A moment hierarchy for Cr₁₆ as a heptagonal trapezohedron

All 16 sites are Cr³⁺ (s = 3/2). H = Σ J Sᵢ·Sⱼ over 28 bonds (model values, cm⁻¹):
J = 8 on the path 1–2–…–14, 1–14, 1–15, 2–16, 3–15, 4–16, 5–15, 6–16, 7–15, 8–16, 9–15, 10–16, 11–15, 12–16, 13–15, 14–16
It has 4.3×10⁹ states and 28 site symmetries. Enclose its ground-state energy E₀.

Bounds are rounded outwards (lower ones down, upper ones up). Gaps and percentages come from the printed bounds.

Luttinger–Tisza. As a matrix, J + diag(μ) ⪰ 0 for μ = 24 on {1…14} and 56 on {15,16}. Then H + ½Σ μSᵢ² is a sum of squares, and E₀ ≥ −½Σ μ s(s+1) = −½(14×24×3.75 + 2×56×3.75) ≥ −840.00. With s² instead, unentangled states have ⟨H⟩ ≥ −504.00.

Or split H into solvable pieces and their symmetry images, and add up the minima. S(A) sums the spins on the sites A:
  4 S₁₅·S(1,3,5,7,9,11,13) ≥ −4×(3/2)×(21/2 + 1) = −69; likewise S₁₆·S(2,4,6,8,10,12,14)
  4 S₁·S(2,14,15) ≥ −4×(3/2)×(9/2 + 1) = −33 [14 images]
Pairs in several pieces get their full J: 2×4 = 8 on 1–2, 1–15 (and pairs equivalent by symmetry). So E₀ ≥ −2×69 − 14×33 = −600. Luttinger–Tisza's optimum would make 4 S₁₅·S(1,3,5,7,9,11,13) ≈ −105, below its minimum.

From above, couple spins of sizes a and b to c (a ⊗ b → c), step by step. In a coupled state Sᵢ acts as gᵢS(A) (projection theorem), with g = 1 at first. Joining A to B adds the energy K times the product S(A)·S(B), where K = Σ J gᵢgⱼ over the bonds between them:
  Align S(1,3,5,7,9,11,13) to 21/2: g = 1/7.
  Align S(2,4,6,8,10,12,14) to 21/2: g = 1/7.
  S(2,4,6,8,10,12,14) with S₁₆, 21/2 ⊗ 3/2 → 9: product (90 − 120.75 − 3.75)/2 = −17.25, K = 7×8×(1/7) = 8, energy −138; g scales by (120.75 − 17.25)/90 = 23/20 and −3/20.
  S(2,4,6,8,10,12,14,16) with S₁₅, 9 ⊗ 3/2 → 21/2: product (120.75 − 90 − 3.75)/2 = 13.5, K = 0, energy 0; g scales by (90 + 13.5)/120.75 = 6/7 and 1/7.
  S(1,3,5,7,9,11,13) with S(2,4,6,8,10,12,14,15,16), 21/2 ⊗ 21/2 → 0: product (0 − 120.75 − 120.75)/2 = −120.75, K = 14×8×(69/490)×(1/7) + 7×8×(1/7)×(1/7) = 832/245, energy −14352/35.
So E₀ ≤ −138 − 14352/35 = −19182/35, with S = 0.

Matrix-product states of spin 0 keeping 10, 30, 100 and 300 multiplets (9 s) certify E₀ ≤ −568.85, −571.80, −571.941 and −571.940. From below, minimize ⟨H⟩ over moments that obey ⟨O†O⟩ ≥ 0 for O in a growing span of operators, and two commutator conditions that any ground state meets. Quadratics are Sᵢ·Sⱼ, Sᵢ×Sⱼ and the symmetric traceless tensors SᵢᵃSⱼᵇ (also with i = j). Gaps are relative to the best trial energy, −571.941:
  the identity and the 16 spins, which is Luttinger–Tisza with the best μ (10 moments, <0.1 s): E₀ ≥ −840.00, gap 47%
  + quadratics on the 28 bonds (87 moments, <0.1 s): E₀ ≥ −580.69, gap 1.5%
  + quadratics on 84 pairs within distance 2 (303 moments, 0.2 s): E₀ ≥ −573.33, gap 0.24%
  + quadratics on all 120 pairs (329 moments, 0.4 s): no gain at this precision
  + ⟨[H, Sᵢ·Sⱼ×Sₖ]⟩ = 0 (329 moments, 0.4 s): E₀ ≥ −573.16, gap 0.21%
  + ⟨[O†, [H, O]]⟩ ≥ 0 (329 moments, 1 s): E₀ ≥ −572.91, gap 0.17%
  + Sᵢ(Sⱼ·Sₖ) and Sᵢ·Sⱼ×Sₖ on connected sites (1868 moments, 7 s): E₀ ≥ −572.042, gap 0.018%
So −35.7527 ≤ E₀/16 ≤ −35.7463. Entanglement gains at least −504 + 571.941 = 67.941 cm⁻¹, and the enclosure's width, 0.101, is 0.15% of that.

The quadratics gain 266.67 in reaching −573.33. That bound falls to −592.06 (7% of the gain lost) without Sᵢ·Sⱼ, falls to −705.44 (50% of the gain lost) without Sᵢ×Sⱼ and barely changes without the tensors.

Uncertified mean ⟨Sᵢ·Sⱼ⟩ in the last relaxation (trial state in brackets), for 98 of the 120 pairs:
  distance 1: −2.73 (−2.73) on 14 pairs like 1–2, −2.38 (−2.38) on 14 pairs like 1–15
  distance 2: 2.14 (2.14) on 14 pairs like 1–3, 2.02 (2.03) on 14 pairs like 1–5, 2.01 (2.01) on 14 pairs like 1–7, 2.14 (2.15) on 14 pairs like 1–16
  distance 3: −2.11 (−2.11) on 14 pairs like 1–4
The pieces' gap of 4.9% arises as the trial state's unrounded correlations give 4 S₁₅·S(1,3,5,7,9,11,13) ≈ −66.7 against −69 and 4 S₁·S(2,14,15) ≈ −31.3 against −33.

With ⟨H⟩ at most the trial energy, quadratics and commutators certify that in any ground state ⟨Sᵢ·Sⱼ⟩, averaged over the 14 pairs like 1–15, is in [−2.39, −2.36], below the unentangled limit −2.25. Likewise S(S+1) ≤ 0.8, so the total spin is 0. As no loop is frustrated, Lieb–Mattis agrees.